Boundary terms in a cluster bound for the ionic Hubbard model on a chain with four-rings, 8-rings and six sites per cell at n = 3/2

Spin-½ electrons move on an infinite one-dimensional lattice with sites A, B, C, D, E and F in each cell. Each cell's bonds, with the far end's cell offset in brackets, are of two types:
  α: A–C, A–D, B–C, B–D
  β: C–E, D–F, D–F(1), E–C(1)
Coordination numbers are 2 for A, B, E and F, and 4 for C and D.

  H = −Σ_bonds t T_ij + Σ_sites [U d_i + ε n_i],

with T_ij = Σ_σ (c†_iσ c_jσ + h.c.), n_i = n_i↑ + n_i↓ and d_i = n_i↑ n_i↓. Here t = 1 and U = 16; ε = 1 on A, B, E and F; ε = −1 on C and D. There are n = 3/2 electrons per site, or 9 per cell, and e is the ground-state energy per site.

Take the cluster A0 C0 D0 E0, with sites numbered 1 to 4 in that order. Sites are named by position, so B1 is site B of cell 1. Which equalities between the means of equivalent operators raise its lower bound on e most, starting from equal weights?

Bounds are rounded outwards (lower ones down, upper ones up). Gaps and percentages come from the printed numbers.

Averaging a ground state over the lattice's symmetries keeps its energy and gives equivalent terms equal means. The equivalent sites are A ~ B, C ~ D and E ~ F. So if a cluster operator h has the same total coefficient, for each type of term, as one cell of H − μ Σ n_i, then 6e − 9μ = ⟨h⟩, which is at least the lowest level λ of h over all sectors of particle number and Sᶻ. Each bound has its own best μ, and a cluster's means refer to a mixture of the lowest states of h with the right density. The cluster has the bonds α 12 13, β 24. Equal weights give
  h = −2(T_12 + T_13) − 4 T_24 + 32(d_1 + d_4) + 16(d_2 + d_3) + 2(n_1 + n_4) − (n_2 + n_3) − μ[2(n_1 + n_4) + (n_2 + n_3)],
and e ≥ 7.3448 at μ ≈ 17.88. The largest sector has 36 states. Some of the means that should agree are (uncertified)
  d_2 0.512, d_3 0.767;
  n_2 1.496, n_3 1.766;
  T_12 0.697, T_13 0.712.

Upper bounds come from trial states. Uncorrelated sites, filled at random so as to minimize just the on-site terms, have energy 49/6. A Hartree–Fock state (local spins up to 0.34, a net spin of 0.25 per site) gives e ≤ 7.7818. Matrix-product states of bond dimension 16, 40 and 100 give e ≤ 7.6758, 7.6651 and 7.6617. A gap is the distance from a lower bound to 7.6617, relative to the energy 49/6 − 7.6617 ≈ 0.5050 gained over the uncorrelated sites.

If operators O₁ and O₂ are equivalent in the lattice, a multiple of O₁ − O₂ may be added to h, and the best one forces ⟨O₁⟩ = ⟨O₂⟩. We write S_i for the spin at i and X_ij = Σ_σ (c†_iσ c_jσ + h.c.) n_i,−σ. For the five types of operator whose means disagree most, among simple ones on up to three orbitals, imposing just the most violated relation gives
  n_1 n_3 − n_1 n_2, with mean 0.325: e ≥ 7.3585;
  n_2 S_1·S_3 − n_3 S_1·S_2, with mean 0.323: e ≥ 7.3940;
  n_1 d_3 − n_1 d_2, with mean 0.294: e ≥ 7.3569;
  n_3 − n_2, with mean 0.270: e ≥ 7.3731;
  d_3 − d_2, with mean 0.255: e ≥ 7.3714.
Each step below makes such trials and keeps the best, reoptimizing all coefficients. An arrow is a translation, and ~ another symmetry.
step | O₁ | O₂ | their sites | ⟨O₁⟩, ⟨O₂⟩ before | both after | lower bound | its rise as a share of the starting gap
1 | n_2 S_1·S_3 | n_3 S_1·S_2 | C0 A0 D0 ~ D0 A0 C0 | −0.020, −0.343 | −0.013 | 7.3940 | 16%
2 | X_31 | X_21 | D0 A0 ~ C0 A0 | 0.746, 0.423 | 0.587 | 7.4106 | 5.2%
3 | n_3 T_12 | n_2 T_13 | D0 A0 C0 ~ C0 A0 D0 | 1.221, 0.975 | 1.274 | 7.4302 | 6.2%
4 | n_1 n_3 | n_1 n_2 | A0 D0 ~ A0 C0 | 2.274, 2.243 | 2.244 | 7.4323 | 0.7%

At step 2 the largest mismatch, 0.332 between n_2 T_13 and n_3 T_12, would have gained 0.0053, against 0.0166 for the one kept. Steps 1, 2, 3 and 4 bring in operators that h did not contain. Rounded to three decimals, the final certificate, at μ = 17.488, adds to h
  0.01(n_2 S_1·S_3 − n_3 S_1·S_2) + 2.735(X_31 − X_21) + 0.655(n_3 T_12 − n_2 T_13) + 0.859(n_1 n_3 − n_1 n_2).
With 0, 1, 2, … electrons the lowest levels are about 0.00, −34.30, −67.72, −88.99, −106.76, −112.23, −112.798, −112.798, −109.86. The proved minimum gives e ≥ [−112.7978 + 17.488 × 9]/6 ≥ 7.4323.

Optimizing the weights of H's terms imposes 3 relations and gives 7.4316. Whole families, with P_ij = c†_i↑ c†_i↓ c_j↓ c_j↑ + h.c., Y_ij = Σ_σ (c†_iσ c_jσ + h.c.)(n_i,−σ − n_j,−σ)², S_ij = ½ c†_i σ c_j + h.c. (σ being the Pauli matrices) and R_kij = c†_k↑ c†_k↓ (c_i↓ c_j↑ + c_j↓ c_i↑) + h.c., add to that:
family | more relations | lower bound | share of that gap closed
+ S_i·S_j | 1 | 7.4323 | 0.3%
+ X_ij | 3 | 7.4323 | 0.3%
+ d_i d_j | 1 | 7.4323 | 0.3%
+ S_k·S_ij | 1 | 7.4323 | 0.3%
+ d_k T_ij | 1 | 7.4323 | 0.3%
+ n_k S_i·S_j | 1 | 7.4323 | 0.3%
+ d_k S_i·S_j | 1 | 7.4323 | 0.3%
+ n_i n_j | 1 | 7.4323 | 0.3%
+ Y_ij | 1 | 7.4323 | 0.3%
+ n_i d_j | 3 | 7.4323 | 0.3%
+ n_k T_ij | 1 | 7.4323 | 0.3%
+ P_ij | 1 | 7.4321 | 0.2%
+ R_kij | 1 | 7.4320 | 0.2%
+ the families on up to two orbitals together | 11 | 7.4323 | 0.3%
+ the families on up to three orbitals together | 17 | 7.4323 | 0.3%
The first eight families' largest mismatches at the optimized weights are S_1·S_3 −0.077 against S_1·S_2 −0.087; X_23 −0.516 against X_32 −0.540; d_1 d_2 0.194 against d_1 d_3 0.182; S_2·S_13 0.182 against S_3·S_12 0.172; d_3 T_12 0.524 against d_2 T_13 0.511; n_2 S_1·S_3 −0.154 against n_3 S_1·S_2 −0.173; d_2 S_1·S_3 −0.077 against d_3 S_1·S_2 −0.087; n_1 n_2 2.255 against n_1 n_3 2.244.
The last row took <0.1 s from a warm start, and the four chosen relations reach 100% of its gain over their starting point.

The gap 0.2294 of the best bound splits among the terms of H by the difference of their uncertified means:
term | coefficient per site | mean in the bound | in the best trial state | part of the gap
d_i on A and B | 16/3 | 0.45548 | 0.43244 | −0.1229
n_i on A and B | 1/3 | 1.45285 | 1.43076 | −0.0074
d_i on C and D | 16/3 | 0.61893 | 0.68053 | 0.3285
n_i on C and D | −1/3 | 1.61308 | 1.67663 | −0.0212
d_i on E and F | 16/3 | 0.43636 | 0.39384 | −0.2268
n_i on E and F | 1/3 | 1.43407 | 1.39261 | −0.0138
T_ij on α bonds | −2/3 | 0.76357 | 0.59722 | 0.1109
T_ij on β bonds | −2/3 | 0.81094 | 0.53817 | 0.1818
These approximate parts add up to 0.2291.

Result: 7.4323 ≤ e ≤ 7.6617, a gap of 45%. The lower bound comes from step 4, as worked above. The best mean-field energy found, 7.7818, is too high by 0.1201 to 0.3495.